Bounds on the torsion barrier of H₂GaNH₂

H₂GaNH₂ has the twofold axis z pointing from Ga to N, and its two ends twisted by τ from the planar (yz) form. The geometries, and the symmetries whose lowest states are wanted, are (each labelled in its own group):
τ | Ga–H | Ga–N | N–H′ | ∠HGaN | ∠H′NGa | state | configuration
0° | 1.57 Å | 1.82 Å | 1.01 Å | 117° | 124° | ¹A₁ in C₂v | 10a₁² 11a₁² 5b₂² 4b₁²
45° | 1.57 Å | 1.83 Å | 1.01 Å | 118° | 124° | ¹A in C₂ | 11a² 12a² 8b² 9b²
90° | 1.58 Å | 1.85 Å | 1.01 Å | 120° | 124° | ¹A₁ in C₂v | 10a₁² 11a₁² 4b₂² 5b₂²

At each geometry Ĥ is the Coulomb Hamiltonian of 8 electrons (34 more are frozen) in 9 orbitals: the highest occupied orbitals of restricted Hartree–Fock in cc-pVDZ, and the virtual combinations that complete the STO-3G space by largest overlap, less the highest. Its rounded integrals define a finite-basis problem, not the continuum one. Bound the energy differences, in mEh, from k Lanczos steps on each Hartree–Fock (HF) determinant. Bounds are rounded outwards. Widths are taken from the printed bounds; other table entries, intermediate steps and diagnostics use unrounded values.

As exceptions, Ritz differences, bounds on differences and percentages based on them come from bounds that are already rounded. The percentage after “at least” is rounded down.

Count each spectrum from its own HF energy (−1979.997 Eh at 0°), so that the first Lanczos element is a₁ = 0. Later diagonal elements are a_k, and off-diagonal ones b_k. β is the second level rounded down, proved by an untimed Cholesky factorization of the whole matrix with its lowest state lifted. Percentages are the largest uncertified weights of excitations.
τ | HF energy | states | second level | β | largest part of b₁² | b₁ | a₂ | b₂
0° | 0 | 1436 | 85% 4b₁ → 5b₁ | 252 | 8.0% 11a₁ 5b₂ → 12a₁ 6b₂ | 235.04 | 1340.94 | 485.75
45° | 9.79119 | 2676 | 87% 9b → 10b | 198 | 6.5% 11a 8b → 13a 11b | 231.49 | 1344.67 | 473.36
90° | 20.24885 | 1506 | 39% 11a₁ → 12a₁ | 437 | 8.3% 10a₁ 4b₂ → 12a₁ 6b₂ | 228.63 | 1344.08 | 462.30

The lowest Ritz value U is an upper bound, and Temple's U − σ²/(β − U) a lower one. Lehmann's, the best from the same moments, is the lowest level after adding the diagonal element that makes β an eigenvalue. Take k = 2. At 0°, U = 1340.94/2 − √(1340.94²/4 + 235.04²) ≈ −40.00, with the residual σ = 485.75×40.00/√(235.04² + 40.00²) = 81.50, so Temple gives −40.00 − 81.50²/292.00 ≈ −62.8. Lehmann's extra element is 252 + 485.75²/(1340.94 − 252 + 235.04²/252) = 432.4, which gives −60.0. At 90°, U = 1344.08/2 − √(1344.08²/4 + 228.63²) ≈ −37.83, with the residual σ = 462.30×37.83/√(228.63² + 37.83²) = 75.47, so Temple gives −37.83 − 75.47²/474.83 ≈ −49.9. Lehmann's extra element is 437 + 462.30²/(1344.08 − 437 + 228.63²/437) = 645.2, which gives −48.3.

To enclose the difference between 90° and 0° (uncertified, 23.74), start from that of the HF energies, add a bound on the first one's correlation energy, and subtract the opposite bound on the second's. The correlation energies shown use Lehmann's bound:
k | ms | correlation, 0° | correlation, 90° | Ritz difference (no bound) | Temple | Lehmann | width/difference
1 | 5 | [−219.3, 0] | [−119.7, 0] | 20.2 | [−99.5, 239.6] | [−99.5, 239.6] | 14
2 | 10 | [−60.0, −40.0] | [−48.3, −37.8] | 22.4 | [10.3, 45.3] | [11.9, 42.5] | 1.3
3 | 14 | [−47.5, −43.5] | [−42.7, −40.7] | 23.05 | [20.3, 28.3] | [21.0, 27.1] | 0.26
4 | 19 | [−45.6, −44.3] | [−41.82, −41.35] | 23.20 | [22.48, 25.30] | [22.72, 24.50] | 0.075
6 | 29 | [−45.15, −44.92] | [−41.625, −41.574] | 23.59 | [23.472, 24.325] | [23.543, 23.825] | 0.012
8 | 38 | [−45.098, −45.068] | [−41.610, −41.604] | 23.71 | [23.700, 23.832] | [23.706, 23.743] | 0.0016

Against the uncertified −45.09 and −41.607, the printed upper bounds at k = 4 are off by 0.79 and 0.257, which cancel to 0.533 in their difference. In the enclosure they add, along with Lehmann's 0.51 and 0.213, to 1.77 before its own rounding. The first row to prove that 90° lies above 0° is k = 2. Correlation within this space raises the difference by at least 17%.

τ | largest weights (uncertified) | correlation, k = 8 | above 0° | kJ/mol | CCSD(T), kJ/mol
0° | 96% RHF | [−45.098, −45.068] | 0 | 0 | 0
45° | 96% RHF | [−43.328, −43.274] | [11.531, 11.616] | [30.27, 30.50] | 27.6
90° | 96% RHF | [−41.610, −41.604] | [23.706, 23.743] | [62.24, 62.34] | 58.9

No other symmetry of the same spin in this space falls below these bounds. So in this model any path from 0° through the 90° geometry climbs at least 62.24 kJ/mol; other paths are not bounded. The last column, uncertified, correlates the valence electrons in all of cc-pVDZ. It puts 90° 5.4% below the middle of its interval, an effect of the small space that the bounds do not cover.